Diffusion coefficient of Metropolis Kawasaki dynamics of a lattice gas with nearest-neighbour attraction

Each site of an infinite chain is empty (0) or holds a particle (1). Strings of adjacent sites change at these rates:
0100 ⇌ 0010: 1 both ways
0101 ⇌ 0011: 1 forward, 1/3 back
1100 ⇌ 1010: 1/3 forward, 1 back
1101 ⇌ 1011: 1 both ways
The equilibrium is a Markov chain along the line, in which 1 follows 0 with probability 1/4 and 0 follows 1 with probability 1/2. Particles are conserved, so there is no gap: if nothing else is conserved, hydrodynamics predicts that a wave of small wave number k relaxes at the rate Dk². Bound the Green–Kubo coefficient D.

Bounds are rounded outwards (lower ones down, upper ones up). Percentages come from the printed bounds, and the one after “at least” is rounded down.

The density is 1/3, and the particle number's variance per site is χ = (2/9)(5/4)/(3/4) = 10/27. By the Varadhan–Spohn formula, Dχ is the infimum of ΣPc(d + δG)². The sum is over the forward moves, of probability P, rate c and particle displacement d, and δG is the change in any weighted count G of local patterns. G = 0 gives Dχ ≤ (1/16) + (1/48) + (1/16)(1/3) + (1/48) = 1/8, so D ≤ 27/80.

Upper bounds. Let N count a pattern, with * for any site. Scaling one count optimally removes b²/A, where b = ΣPc·d·δG and A = ΣPc·δG². For G = N(1*11) − N(11*1), the flux Pc splits by (d, δG) as (1, −1): 35/1536, (1, 0): 7/96, (1, 1): 13/512, (1, 2): 1/256. The distinct gains from a pattern of up to 4 sites that contains no 0, alone or less its mirror image:
G | b | A | D ≤
N(1*11) | 1/192 | 17/512 | 0.3353
N(1*11) − N(11*1) | 1/96 | 49/768 | 0.3330

Lower bounds. Take other reversible rates a, of either sign, on the same moves, such that forward minus backward rates in a window equal h(window less its last site) − h(window less its first). Then ΣPa·δG = 0 for every G, and Cauchy–Schwarz gives Dχ ≥ (ΣPad)²/Σ(Pa²/c).
With each rule padded to 4 sites, take a = 9 for 0100→0010, 12 for 0101→0011, 4 for 1100→1010, 7 for 1101→1011. Then h = 9[*1*] − 5[*11] − 3[1*1] − 5[11*] + 8[111], where brackets test a pattern. So Dχ ≥ (29/24)²/(145/12), and D ≥ 261/800.
With each rule padded to 6 sites, take a = 14 for 001000→000100, 13 for 001001→000101, 13 for 101000→100100, 12 for 101001→100101, 15 for 001010→000110, 18 for 001011→000111, 12 for 101010→100110, 15 for 101011→100111, 5 for 011000→010100, 4 for 011001→010101, 6 for 111000→110100, 5 for 111001→110101, 10 for 011010→010110, 11 for 011011→010111, 11 for 111010→110110, 12 for 111011→110111. Then h = 14[**1**] − [**1*1] − 9[**11*] + 2[**111] + [*1**1] − 2[*1*1*] − 4[*1*11] − 9[*11**] + 12[*111*] + 2[*1111] + [1**1*] − [1*1**] − 2[1*1*1] + 2[1*111] − 4[11*1*] + 2[11*11] + 2[111**] + 2[111*1] + 2[1111*] − 4[11111]. So Dχ ≥ (83/48)²/(3129/128), and D ≥ 0.3302.

Optimizing over all patterns, or all such rates, within a window:
sites | independent choices of a | D ≥ | D ≤ | seconds
2 | – | – | 0.3375 | 0.01
3 | – | – | 0.3375 | <0.01
4 | 2 | 0.3262 | 0.33291 | <0.01
5 | – | – | 0.33237 | 0.01
6 | 4 | 0.3304 | 0.33224 | 0.04
7 | – | – | 0.33221 | 0.2
8 | 10 | 0.33177 | 0.33219 | 0.8
10 | 32 | 0.33203 | – | 2

So 0.33203 ≤ D ≤ 0.33219, a width of 0.048% of the upper bound. The uncorrelated estimate G = 0 is too high by at least 1.5%.